Two bosons and an impurity in a one-dimensional trap

Two identical bosons A of mass 1 and an atom B of mass 1 move on a continuous line, each in a harmonic trap with ħ = ω = 1. Pairs repel by gδ(x − x′), with g(AA) = 2 and g(AB) = 5. E is the third level of odd parity of the internal motion, without the centre of mass's ½.

Bounds are rounded outwards (lower ones down, upper ones up). Gaps come from the printed numbers.

In mass-scaled coordinates this is a plane oscillator, where a pair of reduced mass μ makes a δ line of strength γ = g√μ: 2√(1/2) = 1.4142 for AA and 5√(1/2) = 3.5355 for AB. Each ordering fills a wedge of angle φ, with cos²φ = (1/2) × (1/2)/1² = 1/4 (60.00°) for AAB and cos²φ = (1/2) × (1/2)/1² = 1/4 (60.00°) for ABA. Free levels are 2, 4, 4, 6, 6, 6, 8, 8, …, and hard cores on all three pairs give 1 + 360°/60.00° in AAB, so 4 ≤ E ≤ 7.

In the free states with (3, 0) and (1, 2) quanta along and across AA, √π V = 1.4142 × [[1, 0], [0, 1/2]] + 2 × 3.5355 × [[29/128, −0.1218], [−0.1218, 79/128]] ≈ [[3.016, −0.861], [−0.861, 5.071]], with eigenvalues 2.703 and 5.384, so first order estimates 4 + 5.384/√π = 7.038, beyond even the hard-core value.

Weinstein weakens each line by letting it act on only n Hermite modes. With G their free resolvent, each negative eigenvalue of 1/γ + G(ε) is a level lifted above ε. Take ε = 4.71 and the mode x exp(−x²/2), which leaves 3.21 for the motion across. On one line G = Γ(−1.355)/2Γ(−0.855) = −0.1922. Between lines whose directions differ by θ, √π G = Σⱼ C(2j, j) 4⁻ʲ cos²ʲ⁻¹θ (cos²θ − 2j sin²θ)/(2j + 2 − ε):
AA and AB, θ = 60.00°: √(1/4) × [−1/2.71 + (5/8)/0.71 − (33/128)/1.29 − (85/1024)/3.29 − 0.0246/5.29 + …], so the whole series gives G = 0.0791
AB and the other AB, θ = 180° − 60.00°: −√(1/4) × [−1/2.71 + (5/8)/0.71 − (33/128)/1.29 − (85/1024)/3.29 − 0.0246/5.29 + …], so G = −0.0791.
On AA and the normalized sum of the AB modes (whose coupling to AA gains √2), 1/γ + G = [[0.7071 − 0.1922, 0.1119], [0.1119, 0.2828 − 0.1922 − 0.0791]], with eigenvalues −0.012 and 0.539. Of three free levels under 4.71, two can stay, so E ≥ 4.71. At 4.76, [[0.553, 0.088], [0.088, 0.066]] lifts zero of three, too few.

Rayleigh–Ritz with polynomials in each wedge's polar coordinates gives upper bounds. Gaps are relative to the shift from 4, about 1.58.
n | trial functions | lower | upper | gap | time
1 | hard cores | 4.71 | 7.00 | 145% | 40 ms
2 | 12 | 5.53 | 6.19 | 42% | 50 ms
4 | 40 | 5.57737 | 5.57831 | 0.059% | 60 ms
8 | 84 | 5.5774612 | 5.5774634 | 0.00014% | 80 ms
16 | 180 | 5.57746308 | 5.57746321 | 8.2×10⁻⁶% | 0.20 s
So 5.57746308 ≤ E ≤ 5.57746321. Eight modes give 5.139 without AA (whose trial ⟨V⟩ is 0.316) and 4.487 without AB (whose trial ⟨V⟩ is 0.454).

The same methods enclose the other low levels of this symmetry.
level | free | bounds (lower at n = 8) | all cores hard
lowest | 2 | [2.979783, 2.979827] | 1 + 180°/60.00° ≈ 4.000 in AAB
second | 4 | [4.88743, 4.88759] | 3 + 180°/60.00° ≈ 6.000 in AAB
fourth | 6 | [6.562972, 6.562976] | 1 + 360°/60.00° ≈ 7.000 in ABA
fifth | 6 | [6.82336, 6.82370] | 5 + 180°/60.00° ≈ 8.000 in AAB
sixth | 6 | [7.505949, 7.505963] | 3 + 360°/60.00° ≈ 9.000 in AAB

Scaling all couplings:
g(AA), g(AB) | lower at n = 16 | upper
0.2, 0.5 | 4.2816336 | 4.2816337
1, 2.5 | 5.0562736 | 5.0562737
4, 10 | 6.0843077 | 6.0843080
20, 50 | 6.7776486 | 6.7776488